Quantum Max Cut on a graph with 7 vertices and 10 edges

On 7 qubits, hᵢⱼ = (1 − SWAPᵢⱼ)/2 projects on a singlet. Bound the top eigenvalue λ of Σ hᵢⱼ over the 10 edges 1–2, 1–3, 2–3, 3–4, 3–5, 3–7, 4–5, 4–7, 5–6, 6–7.

Bounds are rounded outwards (lower ones down, upper ones up). Percentages come from the printed bounds, and the share of λ that the matching achieves is rounded down.

Any state's score bounds λ from below. A maximum cut, {1,2,5,7} | {3,4,6}, misses 1–2, 3–4, and scores 8/2 as a product state. Singlets on the matching 1–3, 4–7, 5–6 leave 1/4 on the other edges, and score 3 + 7/4 = 4.75.

From above, a star of d edges has Σh ≤ (d+1)/2, so the positive parts of 2⟨h⟩ − 1 form a fractional matching. Its dual, yᵢ + yⱼ ≥ 1 with y = 1/2 on every vertex, gives λ ≤ (10 + 3.5)/2 = 6.75.

Squares of Hermitian operators are nonnegative, and expand by h² = h and {hᵢⱼ, hᵢₖ} = (hᵢⱼ + hᵢₖ − hⱼₖ)/2. Images are under the 4 symmetries generated by (5 7) and (1 2).
  (2 − (h₃₅ + h₄₅ + h₅₆))² = 4 − 2(h₃₅ + h₄₅ + h₅₆) − 0.5(h₃₄ + h₃₆ + h₄₆), weight 6, 2 images
  (3 − 2(h₅₆ + h₆₇))² = 9 − 6(h₅₆ + h₆₇) − 2h₅₇, weight 1
  (3 − 2(h₁₂ + h₁₃ + h₂₃))² = 9 − 6(h₁₂ + h₁₃ + h₂₃), weight 3
  (3 − 2(h₃₄ + h₃₅ + h₄₅))² = 9 − 6(h₃₄ + h₃₅ + h₄₅), weight 1, 2 images
The weighted sum is ≥ 0, with constant 2×6×4 + 9 + 3×9 + 2×9 = 102. Dropping non-edges, each coefficient of −h should reach 18:
  1–2: 3×6 = 18
  1–3, 2–3: 3×6 = 18
  3–4: 2×6×0.5 + 2×6 = 18
  3–5, 3–7: 6×2 + 6 = 18
  4–5, 4–7: 6×2 + 6 = 18
  5–6, 6–7: 6×2 + 6 = 18
So λ ≤ 102/18 < 5.6667.

Diagonalization certifies 5.49999 ≤ λ ≤ 5.50001. Measured from the lower end, the stars are 23% off and these squares 3.0%. At level k of a hierarchy, a semidefinite program finds the best sum of squares of degree-k polynomials in Paulis or swaps:
  Pauli level 1 (12 moments): λ ≤ 7.3751, 34% off
  swap level 1 (53 moments): λ ≤ 5.5143, 0.26% off
  Pauli level 2 (53 moments): λ ≤ 5.50001, <0.001% off
  swap level 2 (89 moments, 0.5 s): λ ≤ 5.50001, <0.001% off

Uncertified ⟨h⟩ at swap level 1 (in brackets, the top eigenstate), for one edge of each symmetry class: 0.85 (1.00) on 1–2, 0.33 (0.25) on 1–3, 0.09 (0.00) on 3–4, 0.62 (0.67) on 3–5, 0.62 (0.67) on 4–5, 0.71 (0.67) on 5–6. The relaxation puts 4.059 on the 10 pairs within {3…7}, where a total spin ≥ 1/2 allows (5 − 1)(5 + 3)/8 = 4. That constraint alone gives 5.50001, closing over 99% of the gap. Summed before rounding, the relaxation puts 4.014 on 3–4, 3–5, 3–7, 4–5, 4–7, 5–6, 6–7, whose top eigenvalue is ≈ 4.000. That constraint alone gives 5.50001, closing over 99% of the gap.

Total spin 7/2 scores 0. For each lower total spin S, the top eigenvalue, and its bound from swap level 1 with ⟨hS²⟩ = S(S+1)⟨h⟩ imposed:
  S = 5/2, irrep [6,1], dimension 7 − 1 = 6: x/2 ≈ 3.080, where x⁴ − 14x³ + 65x² − 112x + 56 = 0; bound 3.081
  S = 3/2, irrep [5,2], dimension 21 − 7 = 14: 4.728; bound 4.760
  S = 1/2, irrep [4,3], dimension 35 − 21 = 14: 5.5; bound 5.515
Only S = 1/2 has a bound reaching λ.

By the printed squares alone, the matching achieves 4.75/5.6667 ≥ 83.8% of λ.